Random springs in a harmonic hyperkagome lattice: the zero-point energy

Atoms of mass 1 on the infinite hyperkagome lattice (corner-sharing triangles in three dimensions) have one displacement x each. A site has 4 neighbours. A bond costs ½K(x_i − x_j)², with K = 1. Independently, with probability 3/4, each bond has its stiffness multiplied by 4.
Bound the quantum ground-state energy per atom, e, with ħ = 1.

Bounds and ranges, including those in percent, are rounded outwards (lower ends down, upper ends up). Gaps and other percentages come from the printed bounds.

Let ξ = 1 or 4 be the factor on a bond's stiffness, so that ξ_k = ⟨ξᵏ⟩ = 13/4, 49/4, 193/4, 769/4, 3073/4. With D the force-constant matrix in mass-weighted coordinates, e = ½ tr √D per atom. This is 0.95431 to 0.95437 if every ξ = 1, and 1.90862 to 1.90873 if every ξ = 4. It is jointly concave in the ξ's and, as a trace norm, jointly convex in their square roots. By Jensen's inequality, the uniform crystal with ξ = 13/4 gives e ≤ 1.7206, and that with ξ = 49/16 = ⟨√ξ⟩² gives e ≥ 1.6700. The latter is also the energy of two pure domains, up to rounding.

At most μ₀ = 1 mode per atom can have ω > 0. The moments μ_k = tr Dᵏ per atom are sums over closed walks on the springs. Staying on one has the weight K(1/m_i + 1/m_j), and stepping to another at the same atom ±K/m. Using one bond j times brings a factor ξ_j:
μ₁ = 4ξ₁ = 13
μ₂ = 8ξ₂ + 12ξ₁² = 899/4
μ₃ = 16ξ₃ + 72ξ₁ξ₂ + 20ξ₁³ = 69201/16
μ₄ = 32ξ₄ + 192ξ₁ξ₃ + 108ξ₂² + 280ξ₁²ξ₂ − 8ξ₁⁴ = 2809715/32
μ₅ = 64ξ₅ + 480ξ₁ξ₄ + 600ξ₂ξ₃ + 1000ξ₁²ξ₃ + 1100ξ₁ξ₂² + 320ξ₁³ξ₂ − 120ξ₁⁵ = 235633269/128

Now 2e sums ω over the modes, and μ_k sums ω²ᵏ. By Hölder's inequality, e ≤ ½√(μ₀μ₁) ≤ 1.8028 and e ≥ ½√(μ₁³/μ₂) ≥ 1.5632. Polynomials that are nonnegative for ω ≥ 0 and have no odd power beyond ω, summed over the modes, do better:
(ω − 3)²(ω − 4)²(ω² + 14ω + 61) = ω⁶ − 62ω⁴ + 2245ω² − 8232ω + 8784 ≥ 0, so 16464e ≤ 8784μ₀ + 2245μ₁ − 62μ₂ + μ₃, or e ≤ 1.7226.
ω(ω − 3)²(ω − 5)²(79ω³ + 1264ω² + 7201ω + 15360) = 79ω⁸ − 5597ω⁶ + 145549ω⁴ − 2066175ω² + 3456000ω ≥ 0, so 6912000e ≥ 2066175μ₁ − 145549μ₂ + 5597μ₃ − 79μ₄, or e ≥ 1.6520.

Such polynomials with n double roots need the moments up to μ_2n, and the best roots are Gauss nodes. The moments are exact, from an expansion in the fluctuations of ξ with the listed number of terms.
n | μ_2n/μ_(2n−1) | terms | e ≥ | e ≤ | gap/upper bound | seconds from n − 1 to n
2 | 20.3 | 95 | 1.662 | 1.716 | 3.1% | 0.004
3 | 21.4 | 631 | 1.6862 | 1.7051 | 1.1% | 0.006
4 | 22.0 | 3968 | 1.6947 | 1.7026 | 0.46% | 0.02
5 | 22.4 | 24206 | 1.6981 | 1.7018 | 0.22% | 0.1
6 | 22.7 | 146468 | 1.69950 | 1.70150 | 0.12% | 0.7
7 | 22.8 | 878916 | 1.70010 | 1.70134 | 0.073% | 6
In all, 1.70010 ≤ e ≤ 1.70134.

The random mixture lies 1.79% to 1.88% above two pure domains. At other probabilities, with n = 6:
probability | μ₁ | μ₂ | e ≥ | e ≤ | excess over domains
0.1 | 5.2 | 40.28 | 1.0616 | 1.0657 | 1.1% to 1.6%
0.25 | 7 | 74.75 | 1.2213 | 1.2255 | 2.3% to 2.8%
0.5 | 10 | 143 | 1.4711 | 1.4742 | 2.7% to 3.0%
0.9 | 14.8 | 280.28 | 1.82663 | 1.82821 | 0.73% to 0.83%